A moment hierarchy for Cu₁₈Mn₈ as a triakis tetrahedron with a site inserted in each edge

Sites 1, 3, 5, 8, 13, 15, 20, 24 are Mn²⁺ (s = 5/2); sites 2, 4, 6, 7, 9, 10, 11, 12, 14, 16, 17, 18, 19, 21, 22, 23, 25, 26 are Cu²⁺ (s = 1/2). H = Σ J Sᵢ·Sⱼ over 36 bonds (model values, cm⁻¹):
J = 40 on 2–9, 2–12, 2–14, 2–16, 4–10, 4–17, 4–19, 4–21, 6–14, 6–18, 6–22, 6–25, 7–11, 7–21, 7–23, 7–26
J = 10 on 1–9, 1–10, 1–11, 2–13, 2–15, 3–12, 3–17, 3–18, 4–13, 4–20, 5–19, 5–22, 5–23, 6–20, 6–24, 7–15, 7–24, 8–16, 8–25, 8–26
It has 4.4×10¹¹ states and 8 site symmetries. Enclose its ground-state energy E₀.

Bounds are rounded outwards (lower ones down, upper ones up). Gaps and percentages come from the printed bounds.

Luttinger–Tisza. As a matrix, J + diag(μ) ⪰ 0 for μ = 8.8 on {1,3,5,8}, 228.3 on {2,4,6,7}, 74.2 on {9,10,11,12,16,17,18,19,22,23,25,26}, 5.9 on {13,15,20,24} and 80 on {14,21}. Then H + ½Σ μSᵢ² is a sum of squares, and E₀ ≥ −½Σ μ s(s+1) = −½(4×8.8×8.75 + 4×228.3×0.75 + 12×74.2×0.75 + 4×5.9×8.75 + 2×80×0.75) ≥ −993.60. With s² instead, unentangled states have ⟨H⟩ ≥ −429.20.

Or split H into solvable pieces and their symmetry images, and add up the minima. S(A) sums the spins on the sites A:
  10 S₂·S(9,12,13,14,16) ≥ −10×(1/2)×(9/2 + 1) = −27.5 [8 images]
  10 S₂·S(9,12,14,16) ≥ −10×(1/2)×(2 + 1) = −15; likewise S₄·S(10,17,19,21), S₆·S(14,18,22,25) and S₇·S(11,21,23,26)
  10 S₉·S(1,2) ≥ −10×(1/2)×(3 + 1) = −20; likewise S₁₇·S(3,4), S₂₂·S(5,6) and S₂₆·S(7,8)
  10 S₁₀·S(1,4) ≥ −10×(1/2)×(3 + 1) = −20 [8 images]
  10 S₁₄·S(2,6) ≥ −10×(1/2)×(1 + 1) = −10; likewise S₂₁·S(4,7)
Pairs in several pieces get their full J: 4×10 = 40 on 2–9, 2–12, 2–14 (and pairs equivalent by symmetry). So E₀ ≥ −8×27.5 − 4×15 − 4×20 − 8×20 − 2×10 = −540. Luttinger–Tisza's optimum would make 10 S₂·S(9,12,13,14,16) ≈ −56, below its minimum.

Matrix-product states of spin 5 keeping 10, 30, 100 and 300 multiplets (32 s) certify E₀ ≤ −483.23, −493.00, −495.66 and −495.81. From below, minimize ⟨H⟩ over moments that obey ⟨O†O⟩ ≥ 0 for O in a growing span of operators, and two commutator conditions that any ground state meets. Quadratics are Sᵢ·Sⱼ, Sᵢ×Sⱼ and the symmetric traceless tensors SᵢᵃSⱼᵇ (also with i = j). Gaps are relative to the best trial energy, −495.81:
  the identity and the 26 spins, which is Luttinger–Tisza with the best μ (55 moments, <0.1 s): E₀ ≥ −992.35, gap 100%
  + quadratics on the 36 bonds (334 moments, 0.2 s): E₀ ≥ −513.68, gap 3.6%
  + ⟨[H, Sᵢ·Sⱼ×Sₖ]⟩ = 0 on connected sites, where it needs no new moments (334 moments, 0.1 s): no gain at this precision
  + ⟨[O†, [H, O]]⟩ ≥ 0 on bonds (368 moments, 0.4 s): E₀ ≥ −513.36, gap 3.5%
So −19.745 ≤ E₀/26 ≤ −19.069. Entanglement gains at least −429.2 + 495.81 = 66.61 cm⁻¹, and the enclosure's width, 17.55, is 26% of that.

The quadratics gain 478.67 in reaching −513.68. That bound falls to −516.14 (under 1% of the gain lost) without Sᵢ·Sⱼ, falls to −552.95 (8% of the gain lost) without Sᵢ×Sⱼ and barely changes without the tensors.

Uncertified mean ⟨Sᵢ·Sⱼ⟩ in the last relaxation (trial state in brackets), for 60 of the 325 pairs:
  distance 1: −1.62 (−1.59) on 4 pairs like 1–9, −1.62 (−1.60) on 8 pairs like 1–10, −0.33 (−0.32) on 4 pairs like 2–9, −0.33 (−0.32) on 8 pairs like 2–12, −1.31 (−1.22) on 8 pairs like 2–13, −0.36 (−0.35) on 4 pairs like 2–14
  distance 2: 1.16 (1.08) on 4 pairs like 1–2
  distance 3: −1.13 (−1.03) on 8 pairs like 1–12
  distance 4: 6.26 (5.45) on 4 pairs like 1–3
  distance 5: −1.09 (−1.00) on 8 pairs like 1–18
The pieces' gap of 8.9% arises as the trial state's unrounded correlations give 10 S₂·S(9,12,13,14,16) ≈ −25.1 against −27.5, 10 S₂·S(9,12,14,16) ≈ −12.9 against −15, 10 S₉·S(1,2) ≈ −19.11 against −20, 10 S₁₀·S(1,4) ≈ −19.12 against −20 and 10 S₁₄·S(2,6) ≈ −6.9 against −10.

With ⟨H⟩ at most the trial energy, quadratics and commutators certify that in any ground state ⟨Sᵢ·Sⱼ⟩, averaged over the 8 pairs like 2–13, is in [−1.49, −0.95], out of [−1.75, 1.25]. Likewise 3 ≤ S(S+1) ≤ 190.4, so the total spin is between 2 and 13. As no loop is frustrated, Lieb–Mattis does better, and gives exactly 5.